The size of the ground state of a sum of two powers, from energies alone

In the continuum in three dimensions, H = −∇² + V(r) (ħ = 1, mass ½), with V(r) = r^(3/2) + 15r. Without its wavefunction, bound the ground state's kinetic energy ⟨T⟩, ⟨r²⟩, ⟨1/r⟩, the probability P of r < 1, and the polarizability α, defined by the second-order shift −½αF² under a potential Fz. Each gap is relative to the middle of its interval.

Bounds are rounded outwards (lower ones down, upper ones up), and the least transition energy Δ is rounded down. Gaps and other percentages come from the printed numbers.

Validated node counts give 14.749538 < E < 14.749539 for the ground state, and put the lowest p level above 21.32682. So every dipole transition costs at least Δ = 6.57728. The Thomas–Reiche–Kuhn sum Σ(Eₙ − E)|⟨n|z|0⟩|² = 1 then gives ⟨r²⟩ ≤ 3/Δ ≤ 0.45612 and ⟨T⟩ ≥ 3Δ/4 ≥ 4.9329 (Bertlmann–Martin).

For any f, the ground-state energy E(δ) of H + δf is concave in δ, with slope ⟨f⟩ at 0. So ⟨f⟩ lies between (E(δ) − E)/δ and (E − E(−δ))/δ, which need only lower bounds on E(±δ) and the upper bound on E. A numerical wavefunction was used to choose the size of δ, but any δ gives valid bounds.

For f = T, which changes the mass:
δ | E(δ) above | lower | E(−δ) above | upper | gap
0.1 | 15.2342 | 4.84 | 14.2318 | 5.18 | 6.8%
0.02 | 14.848944 | 4.970 | 14.648815 | 5.037 | 1.3%
0.004 | 14.769523 | 4.996 | 14.729500 | 5.010 | 0.28%

For f = r², H − δf is unbounded below, which gives no upper bound:
δ | E(δ) above | lower
1 | 15.1902 | 0.440
0.2 | 14.839747 | 0.4510
0.04 | 14.767668 | 0.45322

For f = 1/r:
δ | E(δ) above | lower | E(−δ) above | upper | gap
0.2 | 15.16848 | 2.094 | 14.32321 | 2.132 | 1.8%
0.04 | 14.833910 | 2.1092 | 14.664870 | 2.1168 | 0.36%
0.008 | 14.766436 | 2.1121 | 14.732628 | 2.1139 | 0.085%

For P, f is 1 inside r = 1 and 0 outside:
δ | E(δ) above | lower | E(−δ) above | upper | gap
0.5 | 15.202103 | 0.9051 | 14.294550 | 0.9100 | 0.54%
0.1 | 14.840251 | 0.90712 | 14.658728 | 0.90811 | 0.11%
0.02 | 14.767689 | 0.90750 | 14.731384 | 0.90775 | 0.028%

From ⟨T⟩ ≤ 5.01, Heisenberg's inequality gives ⟨r²⟩ ≥ 2.25/⟨T⟩ ≥ 0.44910, and its Coulomb version gives ⟨1/r⟩ ≤ √⟨T⟩ ≤ 2.2384. The first is exact for a Gaussian and the second for an exponential. At the uncertified true values, ⟨T⟩ ≈ 5.0029, ⟨r²⟩ ≈ 0.45380 and ⟨1/r⟩ ≈ 2.1130, these two inequalities miss by 0.89% and 5.9%, while the sum rule misses ⟨r²⟩ by 0.51% and ⟨T⟩ by 1.4%.

Altogether 0.45322 ≤ ⟨r²⟩ ≤ 0.45612. Since α = 2Σ|⟨n|z|0⟩|²/(Eₙ − E), Cauchy–Schwarz with the sum rule gives α ≥ ⟨r²⟩²/4.5 ≥ 0.04564 (Kirkwood), and replacing each denominator by Δ gives α ≤ 2⟨r²⟩/(3Δ) ≤ 0.04624.

The same steps for other parameters, each with its own small δ:
- V = r^(3/2) + 0.2r has Δ = 1.6378 and 1.228 ≤ ⟨T⟩ ≤ 1.235, so 1.821 ≤ ⟨r²⟩ ≤ 1.832, which miss the uncertified 1.8292 by 0.45% and 0.15%. Concavity gives ⟨r²⟩ ≥ 1.826, so 0.740 ≤ α ≤ 0.746.
- V = r^(3/2) + r has Δ = 2.0032 and 1.502 ≤ ⟨T⟩ ≤ 1.514, so 1.486 ≤ ⟨r²⟩ ≤ 1.498, which miss the uncertified 1.4943 by 0.56% and 0.25%. Concavity gives ⟨r²⟩ ≥ 1.492, so 0.494 ≤ α ≤ 0.499.
- V = r^(3/2) + 4r has Δ = 3.2078 and 2.405 ≤ ⟨T⟩ ≤ 2.436, so 0.9236 ≤ ⟨r²⟩ ≤ 0.9353, which miss the uncertified 0.93162 by 0.86% and 0.40%. Concavity gives ⟨r²⟩ ≥ 0.9306, so 0.192 ≤ α ≤ 0.195.